A vacancy with 15 nuclei, in a field

An electron spin 1/2 has H = 200 Sᶻ + Σ A S·I (model values, MHz) with 3 × ¹⁴N (I = 1, A = 15), 3 × ¹¹B (I = 3/2, A = 12), 3 × ¹¹B (I = 3/2, A = 8) and 6 × ¹⁴N (I = 1, A = 4). Bound the lowest energy E at M = Sᶻ + Σ Iᶻ = −23/2, −1/2 and 25/2.

Bounds are rounded outwards (lower ones down, upper ones up), and the pieces' minima and the coefficients in Hψ/ψ are rounded down. Gains and percentages come from the printed bounds.

A star of bonds has no sign problem, so by Perron–Frobenius each group's total spin K is maximal in the lowest state, K = (3, 9/2, 9/2, 6). Give each a piece A S·K + βSᶻ − μm, with m = Sᶻ + Kᶻ. These sum to H − μM if Σβ = 200 + 3μ, and then E ≥ μM + the sum of their minima. Their lower Breit–Rabi levels are −A/4 − μm − ½√(A²(K+½)² + 2Aβm + β²), or AK/2 ± β/2 − μm in the stretched states m = ±(K+½). With μ = 0, β = (75, 63, 42, 20) gives E ≥ −62.925 − 61.346 − 40.898 − 23.114 = −188.283 at every M.

Barta's bound is E ≥ min Hψ/ψ for any ψ > 0, with the off-diagonal elements made negative. View a group as 2K qubits with n up, and take ψ = Π zⁿ. To the diagonal energy, flip-flops add −Σ|A|z(2K − n)/2 with the electron up, and −Σ|A|n/(2z) with it down.

M = −23/2. The basis state Sᶻ = −1/2, Kᶻ = (3, −7/2, −9/2, −6) gives E ≤ −(200 + 15×3 − 12×7/2 − 8×9/2 − 4×6)/2 = −71.5. With μ = −6 the minima are:
  A = 15, β = 48, at m = −1/2: −3.75 − 3 − ½√(52.5² − 720 + 48²) ≥ −39.691
  A = 12, β = 59, at m = −3: −3 − 18 − ½√(60² − 4248 + 59²) ≥ −47.613
  A = 8, β = 45, at m = −4: −2 − 24 − ½√(40² − 2880 + 45²) ≥ −39.648
  A = 4, β = 30, at m = −13/2 (stretched): 12 − 15 − 39 ≥ −42.000
So E ≥ −39.691 − 47.613 − 39.648 − 42.000 + 69 = −99.952. With z = (1.54, 0.941, 0.478, 0.193), Hψ/ψ is at least:
  electron up, Σn = 6: −121.454 + 19.05n₁ + 11.646n₂ + 5.912n₃ + 2.386n₄, least at (0, 0, 0, 6): −107.138
  electron down, Σn = 7: −20.5 − 12.371n₁ − 12.377n₂ − 12.369n₃ − 12.363n₄, least at (0, 7, 0, 0): −107.139
So E ≥ −107.139 by Barta. Diagonalizing 203 states certifies [−91.9159, −91.9158], with ⟨Kᶻ⟩ ≈ (−0.31, −1.70, −3.41, −5.74).

M = −1/2. The basis state Sᶻ = −1/2, Kᶻ = (3, 9/2, −3/2, −6) gives E ≤ −(200 + 15×3 + 12×9/2 − 8×3/2 − 4×6)/2 = −131.5. With μ = −3.5 the minima are:
  A = 15, β = 37, at m = 3/2: −3.75 + 5.25 − ½√(52.5² + 1665 + 37²) ≥ −36.547
  A = 12, β = 53.5, at m = 2: −3 + 7 − ½√(60² + 2568 + 53.5²) ≥ −43.514
  A = 8, β = 59, at m = −1: −2 − 3.5 − ½√(40² − 944 + 59²) ≥ −37.660
  A = 4, β = 40, at m = −11/2: −1 − 19.25 − ½√(26² − 1760 + 40²) ≥ −31.608
So E ≥ −36.547 − 43.514 − 37.660 − 31.608 + 1.75 = −147.579. With z = (2.2, 2.2, 1.9, 1), Hψ/ψ is at least:
  electron up, Σn = 17: −289.7 + 24n₁ + 19.2n₂ + 11.6n₃ + 4n₄, least at (0, 0, 5, 12): −183.7
  electron down, Σn = 18: −20.5 − 10.91n₁ − 8.728n₂ − 6.106n₃ − 4n₄, least at (6, 9, 3, 0): −182.83
So E ≥ −183.7 by Barta. Diagonalizing 1169 states certifies [−140.470, −140.469], with ⟨Kᶻ⟩ ≈ (2.14, 2.73, 0.35, −5.28).

M = 25/2. The basis state Sᶻ = −1/2, Kᶻ = (3, 9/2, 9/2, 1) gives E ≤ −(200 + 15×3 + 12×9/2 + 8×9/2 + 4×1)/2 = −169.5. With μ = −1.8 the minima are:
  A = 15, β = 57, at m = 5/2: −3.75 + 4.5 − ½√(52.5² + 4275 + 57²) ≥ −49.946
  A = 12, β = 44.6, at m = 4: −3 + 7.2 − ½√(60² + 4281.6 + 44.6²) ≥ −45.476
  A = 8, β = 29, at m = 4: −2 + 7.2 − ½√(40² + 1856 + 29²) ≥ −27.576
  A = 4, β = 64, at m = 1/2: −1 + 0.9 − ½√(26² + 256 + 64²) ≥ −35.555
So E ≥ −49.946 − 45.476 − 27.576 − 35.555 − 22.5 = −181.053. With z = (7.1, 9.1, 14, 29), Hψ/ψ is at least:
  electron up, Σn = 30: −1990.4 + 60.75n₁ + 60.6n₂ + 60n₃ + 60n₄, least at (0, 9, 9, 12): −185
  electron down, Σn = 31: −20.5 − 8.557n₁ − 6.66n₂ − 4.286n₃ − 2.069n₄, least at (6, 9, 9, 7): −184.839
So E ≥ −185 by Barta. Diagonalizing 140 states certifies [−173.068, −173.067], with ⟨Kᶻ⟩ ≈ (2.92, 4.36, 4.28, 1.43).

Each bound's distance from the upper end of E's enclosure, relative to that end's gain below the basis state. The last two bounds optimize a log ψ that is quadratic in the n's:
M | gain | pieces | Barta | quadratic, lower | quadratic, upper
−23/2 | 20.4158 | 39% | 75% | −92.04 (0.61%) | −91.9154 (<0.01%)
−1/2 | 8.969 | 79% | 482% | −142.05 (18%) | −140.453 (0.18%)
25/2 | 3.567 | 224% | 335% | −174.75 (47%) | −173.019 (1.3%)